Partition function of an Ising spin glass on a random cubic graph

Spins σ = ±1 on sites a to l have H = −ΣJσσ′ over 18 bonds.
J = 1: ck, dk, fh, ij
J = −1: bg, cj, ef, hj
J = 3: ad, bi, bk, cl, ei, el
J = −3: ag, al, dh, fg
Bound ln Z at kT = 4.

Bounds are rounded outwards (lower ones down, upper ones up), and the gaps between them come from the printed numbers.

As a trial state, keep only the tree ad, ag, al, bi, bk, cl, dh, ei, el, fg, hj. Correlations multiply along it, with t₁ = tanh(1/4) = 0.2449 and t₃ = tanh(3/4) = 0.6351, so the other bonds' J⟨σσ⟩ are: bg via iela, −t₃⁵; cj via ladh, t₁t₃⁴; ck via leib, t₃⁵; dk via aleib, −t₃⁶; ef via lag, t₃⁴; fh via gad, −t₃⁴; ij via eladh, −t₁t₃⁵. Gibbs–Bogoliubov adds (t₁t₃⁴ − t₁t₃⁵ − t₃⁶)/T to 12 ln 2 + 10 ln cosh(3/4) + ln cosh(1/4), so ln Z ≥ 10.918. Retuning the tree's correlations gives 10.923, with ad moving most, to 0.59.

If a random tree contains each bond with probability ρ, then H is the mean of tree models with couplings J/ρ, and convexity bounds ln Z from above. With the two trees
ad, ag, bg, bi, cj, ck, cl, dh, dk, ef, fg
al, bi, bk, cl, dh, ei, el, fg, fh, hj, ij
equally likely, ln Z ≤ 12 ln 2 + 3 ln cosh(3/2) + 4 ln cosh(1/2) + 4 ln cosh(3/4) ≤ 12.398. Weighting all spanning trees by Π|J| makes ρ = |J| times the effective resistance: it runs from about 0.41 on bg to about 0.76 on dh. The unrounded values give 12.157.

Any n sites can hold Σρ ≤ n − 1, and within that limit the best ρ evens out |J|/ρ. Taking the densest part each time, and then contracting it, gives the bonds among a, b, c, d, e, f, g, h, i, k, l, with Σ|J| = 35 for ten tree bonds; then cj, hj, ij, with Σ|J| = 3 for one tree bond. So ln Z ≤ 12 ln 2 + 10 ln cosh(7/8) + ln cosh(3/4) ≤ 11.997, whatever the signs.

Splitting Z by the relative signs of some spins merges them into one, which feels the sum of their fields. Each line bounds one branch's ln Z with its own best ρ, after any constant ΣJσσ′/T among the merged spins.
a = c: field 3d − 3g − j + k; 11 ln 2 + 8 ln cosh(13/16) + 2 ln cosh(3/4) ≤ 10.534
a = −c: field 3d − 3g + j − k − 6l; 11 ln 2 + ln cosh(3/2) + 8 ln cosh(29/32) + ln cosh(3/4) ≤ 11.653
a = c = d: field −3g − 3h − j + 2k; 3/4 + 10 ln 2 + 3 ln cosh(5/6) + 4 ln cosh(13/16) + 2 ln cosh(3/4) ≤ 10.334
a = c = −d: field −3g + 3h − j; −3/4 + 10 ln 2 + 3 ln cosh(5/6) + 4 ln cosh(3/4) + 2 ln cosh(5/8) ≤ 8.522
a = −c = d: field −3g − 3h + j − 6l; 3/4 + 10 ln 2 + ln cosh(3/2) + 6 ln cosh(7/8) + 2 ln cosh(3/4) ≤ 11.106
a = −c = −d: field −3g + 3h + j − 2k − 6l; −3/4 + 10 ln 2 + ln cosh(3/2) + 7 ln cosh(13/14) + ln cosh(3/4) ≤ 9.959
The table sums Z over these branches and those of further splits, giving each its own retuned tree for the lower bound. The spins are picked greedily for the upper bound, in an untimed search. Gaps are relative to ln Z − 12 ln 2, which by enumeration is 2.767.
spins merged | ln Z ≥ | ln Z ≤ | gap | time
ac | 10.953 | 11.936 | 36% | 0.1 s
acd | 10.986 | 11.724 | 27% | 0.2 s
acdf | 11.023 | 11.509 | 18% | 0.3 s
acdfh | 11.039 | 11.414 | 14% | 0.4 s
acdfhl | 11.020 | 11.374 | 13% | 0.8 s
acdfhli | 11.067 | 11.318 | 9.1% | 1 s
acdfhlib | 11.085 | 11.086 | 0.036% | 0.2 s

Of nine rings of 5 bonds, adhfg, adkcl, bgfei, bijck, cjhdk and cjiel are frustrated; of nine rings of 6 bonds, adhfel, agbiel, agbkcl, bgfhdk, bgfhji and cjhfel are frustrated. Enumeration gives the levels −30 (×2), −28 (×6), −26 (×12), −24 (×16), … and ln Z = 11.085. Bethe's choice ρ = 1 gives 11.148, which the bounds already show to be too high. At other temperatures, without branching, ln Z is bounded as follows.
T | tree ≥ | exact | reweighted ≤
16 | 8.49 | 8.51 | 8.58
8 | 9.01 | 9.07 | 9.32
2 | 16.83 | 17.06 | 20.04
1 | 31.03 | 31.13 | 38.71